The order of the levels of the cubic soft-core Coulomb potential

In the continuum in three dimensions, H = −½∇² + V(r) in atomic units, with V(r) = −1/(r³ + 8)^(1/3). A level's label starts with its number of radial nodes plus ℓ + 1. In what order do the lowest levels come, and how short a proof does each step have?

Bounds are rounded outwards (lower ones down, upper ones up), and each staircase's heights away from the curve that it bounds, sometimes with an extra margin. Gaps between levels come from the printed numbers.

At a fixed energy ε, w = √r times the radial function obeys w″ = Qw in the variable ln r, with Q = (ℓ + ½)² + 2r²(V − ε). By Sturm's theorem its zeros count the sector's levels below ε, and raising Q can only remove zeros. So a staircase above Q can prove that one level is below ε, and a staircase below Q that the next is above. The table lists consecutive levels from a validated integration, with the running number of states, not counting spin. It then gives the gap to the next level, between the middles of their intervals and relative to the lower one's binding energy, a separating ε, and the fewest steps found for the two staircases, with at most 60 each and round radii.

level | E between | states | gap | ε | steps
1s | −0.2193 and −0.2192 | 1 | 51% | −0.14 | 5 + 3
2p | −0.1081 and −0.1080 | 4 | 24% | −0.1 | 17 + 10
2s | −0.08217 and −0.08216 | 5 | 34% | −0.063 | 9 + 4
3d | −0.05446 and −0.05445 | 10 | 7.4% | −0.0532 | 40 + 29
3p | −0.05043 and −0.05042 | 13 | 17% | −0.046 | 20 + 28
3s | −0.04187 and −0.04186 | 14 | 26% | −0.034 | 13 + 5
4f | −0.031155 and −0.031154 | 21 | 1.3% | – | none found
4d | −0.030754 and −0.030753 | 26 | 5.5% | – | none found
4p | −0.02906 and −0.02905 | 29 | – | – | –

Two of these pairs of staircases are written out below. On a step of height ±k², let a be k times its length in ln r. Then y = w′/w becomes k(y + k tanh a)/(k + y tanh a) for +k², and k(y − k tan a)/(k + y tan a) for −k². A finite first step starts w at y = k, and the last step adds a zero if it's entered with y < −k. A wall is an infinitely high step, which starts w at zero or ends the count. Each row gives the radius where a step ends, its height (proved in interval arithmetic), a, the new y and the zeros so far. The proof itself uses unrounded a and y.

For 2p < −0.1, Q = 2.25 + 0.2r² − 2r²/(8 + r³)^(1/3), and a staircase above Q must give at least one zero:
r | height | a | y | zeros
1.2 | 2.26 | – | 1.503 | 0
1.65 | 1.19 | 0.3474 | 1.279 | 0
2.05 | 0.45 | 0.1456 | 1.079 | 0
2.4 | −0.2 | 0.07049 | 0.8947 | 0
2.8 | −0.72 | 0.1308 | 0.6877 | 0
3.2 | −1.23 | 0.1481 | 0.4780 | 0
3.7 | −1.65 | 0.1865 | 0.2202 | 0
4.3 | −2.05 | 0.2152 | −0.08974 | 0
6 | −2.38 | 0.5140 | −0.9933 | 0
6.7 | −2.05 | 0.1580 | −1.373 | 0
7.5 | −1.4 | 0.1335 | −1.815 | 0
8.4 | −0.36 | 0.06800 | −2.337 | 0
9.5 | 1.36 | 0.1435 | −3.039 | 0
11 | 4.5 | 0.3110 | −4.223 | 0
13.5 | 11.73 | 0.7014 | −8.474 | 0
20 | 42.27 | 2.555 | 7.126 | 1
∞ | wall | – | – | 1

For 2s > −0.1, Q = 0.25 + 0.2r² − 2r²/(8 + r³)^(1/3), and a staircase below Q must give at most one zero:
r | height | a | y | zeros
0.37 | 0.14 | – | 0.3742 | 0
0.74 | −0.18 | 0.2941 | 0.1939 | 0
1.1 | −0.66 | 0.3220 | −0.07149 | 0
1.45 | −1.22 | 0.3051 | −0.4281 | 0
1.9 | −1.97 | 0.3794 | −1.124 | 0
2.5 | −2.86 | 0.4641 | −2.954 | 0
8 | −4.56 | 2.484 | −0.6306 | 1
10 | −2.87 | 0.3780 | −1.529 | 1
13 | 0.3 | 0.1437 | −2.413 | 1
∞ | 8.08 | – | k ≈ 2.843 | 1

For 3s < −0.034, Q = 0.25 + 0.068r² − 2r²/(8 + r³)^(1/3), and a staircase above Q must give at least three zeros:
r | height | a | y | zeros
0.62 | 0.3 | – | 0.5477 | 0
1.15 | −0.1 | 0.1954 | 0.3613 | 0
1.6 | −0.9 | 0.3133 | 0.04804 | 0
2.05 | −1.8 | 0.3325 | −0.4102 | 0
2.65 | −2.7 | 0.4218 | −1.292 | 0
5.8 | −3.9 | 1.547 | 3.181 | 1
8 | −8.9 | 0.9594 | −0.4262 | 1
21.5 | −11.3 | 3.323 | −1.069 | 2
25 | −7.2 | 0.4047 | −2.674 | 2
28.5 | −1.5 | 0.1605 | −4.442 | 2
34 | 10.9 | 0.5826 | −9.213 | 2
47 | 56.5 | 2.434 | 8.750 | 3
∞ | wall | – | – | 3

For 4f > −0.034, Q = 12.25 + 0.068r² − 2r²/(8 + r³)^(1/3), and a staircase below Q must give no zeros:
r | height | a | y | zeros
6.6 | 2.13 | – | 1.459 | 0
9.6 | −0.63 | 0.2974 | 0.7778 | 0
22 | −2.44 | 1.295 | −1.720 | 0
28.5 | 1.17 | 0.2800 | −2.516 | 0
∞ | 10.48 | – | k ≈ 3.237 | 0